The Hartree–Fock weight in sextet CrF, from energy moments

CrF has a bond of 1.79 Å, with z pointing from Cr to F. Ĥ is the Coulomb Hamiltonian of 13 electrons (20 more are frozen) in 10 orbitals: 7σ² 8σ² 3π⁴ 9σ¹ 4π² 1δ² of Hartree–Fock (ROHF) in def2-TZVP, and the virtual combination closest to the MINAO space. Its rounded integrals define a finite-basis problem, not the continuum one. Energies are in mEh, with totals counted from E(ROHF) = −1142.859 Eh. The spin-averaged Fock levels are 7σ −1454 (95% on F), 8σ −579 (94% on F), 3π −555 (98% on F), 9σ −111 (98% on Cr), 4π −104 (98% on Cr), 1δ −94 (100% on Cr) and 10σ 273 (93% on Cr). Percentages are uncertified weights of orbitals on atoms and, below, of vectors in excitations i → a of the ROHF determinant (only the largest are listed).

ψ is the lowest of 522 ⁶A₁ states (in C₂v), with energy E₀. Bound w = |⟨Φ|ψ⟩|², for the ROHF determinant Φ, from its Lanczos coefficients a_k (diagonal) and b_k, which encode its energy moments, and a sharp floor under the second level. Bounds are rounded outwards. Widths are taken from the printed bounds; other table entries, intermediate steps and diagnostics use unrounded values.

As exceptions, (V/D)², the share of the variance and the share of the slack come from the printed numbers.

The second ⁶A₁ level (99.8% 1δ → 10σ), rounded down, is β = 88. A verified Cholesky factorization of Ĥ − β plus a rank-one term proves that only ψ lies below it (this step needs the whole matrix, and is not timed below). So w is Φ's whole weight below 88. These are the heaviest excitations in ψ, each with the norm V and mean energy D of its part of ĤΦ, and the first-order weight (V/D)² (all uncertified):
excitation | coupling V | energy D | (V/D)² | weight in ψ
8σ → 10σ | 19 | 517 | 0.0014 | 0.0022
8σ² → 10σ² | 44 | 1867 | 0.00056 | 0.00077
8σ 3π → 4π 10σ | 38 | 1959 | 0.00038 | 0.00053
8σ 9σ → 10σ² | 13 | 963 | 0.00018 | 0.00017
7σ 8σ → 10σ² | 26 | 2900 | 8.0×10⁻⁵ | 0.00014

Their V² make up 83% of the variance, b₁² = 74.21². With a₁ = 0, Cantelli's inequality gives w ≥ 88²/(88² + 74.21²) ≈ 0.584. Next, a₂ = 2004.77, so the Ritz values are 1002.385 ∓ √(1002.385² + 74.21²) = −2.74 and 2007.51. As E₀ is below the first, averaging (Ĥ − 2007.51)² in Φ gives w ≤ (74.21² + 2007.51²)/2010.25² ≈ 0.999 (Gauss). For the other side, the pivots of the Lanczos matrix minus β start from d₁ = −88, with d₂ = 2004.77 − 88 + 74.21²/88 = 1979.4. Closing the chain with a* = β + b₂²/d₂ = 88 + 923.92²/1979.4 = 519.3 makes β an eigenvalue, with the levels −13.3, 88 and 2449.3 (Gauss–Radau) and the lowest eigenvector (1, −0.1788, 0.3102). No spectrum with these moments has less weight below β (Chebyshev–Markov–Stieltjes), so w ≥ 1/(1 + 0.1788² + 0.3102²) ≈ 0.886.

Repeating this for 10 steps (2 ms to find a_k and b_k), the lowest levels also enclose E₀ (Lehmann, Ritz). The last column uses the uncertified w = 0.995665:
k | a_k | b_k | d_k | a* | E₀ ≥ | E₀ ≤ | w ≥ | w ≤ | width/(1 − w)
1 | 0 | 74 | −88 | 25 | −62.6 | 0 | 0.584 | 1 | 96
2 | 2005 | 924 | 1979 | 519 | −13.3 | −2.7 | 0.886 | 0.999 | 26
3 | 2668 | 1565 | 2149 | 1228 | −7.1 | −3.2 | 0.951 | 0.998 | 11
4 | 3180 | 2142 | 1952 | 2438 | −5.9 | −3.5 | 0.966 | 0.998 | 7.4
5 | 5172 | 1762 | 2734 | 1223 | −4.9 | −3.7 | 0.979 | 0.997 | 4.2
6 | 5205 | 2355 | 3982 | 1481 | −4.21 | −3.77 | 0.9889 | 0.9960 | 1.6
7 | 5360 | 2440 | 3879 | 1623 | −3.96 | −3.79 | 0.9930 | 0.9959 | 0.67
8 | 4938 | 2569 | 3314 | 2080 | −3.876 | −3.801 | 0.9943 | 0.9958 | 0.35
9 | 5478 | 2778 | 3399 | 2359 | −3.844 | −3.805 | 0.99497 | 0.99573 | 0.18
10 | 7108 | 2532 | 4749 | 1438 | −3.821 | −3.806 | 0.99541 | 0.99571 | 0.069

At k = 3, 95% of the slack is in the lower bound, whose spectrum puts 0.048 at 88. The true second level has no weight, and the heaviest excited levels have 0.0021 at 435 (94% 8σ → 10σ), 0.00054 at 531 (68% 3π → 4π) and 0.00025 at 1838 (61% 8σ² → 10σ²), uncertified. Lowering β to 42 or 15 would leave w ≥ 0.839 or 0.465. Knowing E₀ = −3.81 would give Eckart's w ≥ 88/91.81 ≈ 0.958, and Gordon's w ≤ 1/(1 + (3.81/74.21)²) ≈ 0.998, and then [0.985, 0.997] at k = 2, [0.9907, 0.9959] at k = 3 and [0.9930, 0.9958] at k = 4.

Varying Cr–F, with new orbitals each time:
Cr–F | b₁ | a₂ | b₂ | β | w ≥ (Cantelli) | w at k = 2 | w later | heaviest excitation
1.60 Å | 103 | 2107 | 965 | 123 | 0.589 | [0.888, 0.998] | [0.9916, 0.9936] at k = 7 | 0.29% 8σ → 10σ
1.79 Å | 74 | 2005 | 924 | 88 | 0.584 | [0.886, 0.999] | [0.9930, 0.9959] at k = 7 | 0.22% 8σ → 10σ
2.00 Å | 54 | 1898 | 876 | 63 | 0.578 | [0.884, 1.000] | [0.9933, 0.9974] at k = 7 | 0.16% 8σ → 10σ
2.10 Å | 47 | 1852 | 856 | 55 | 0.581 | [0.885, 1.000] | [0.9933, 0.9978] at k = 7 | 0.13% 8σ → 10σ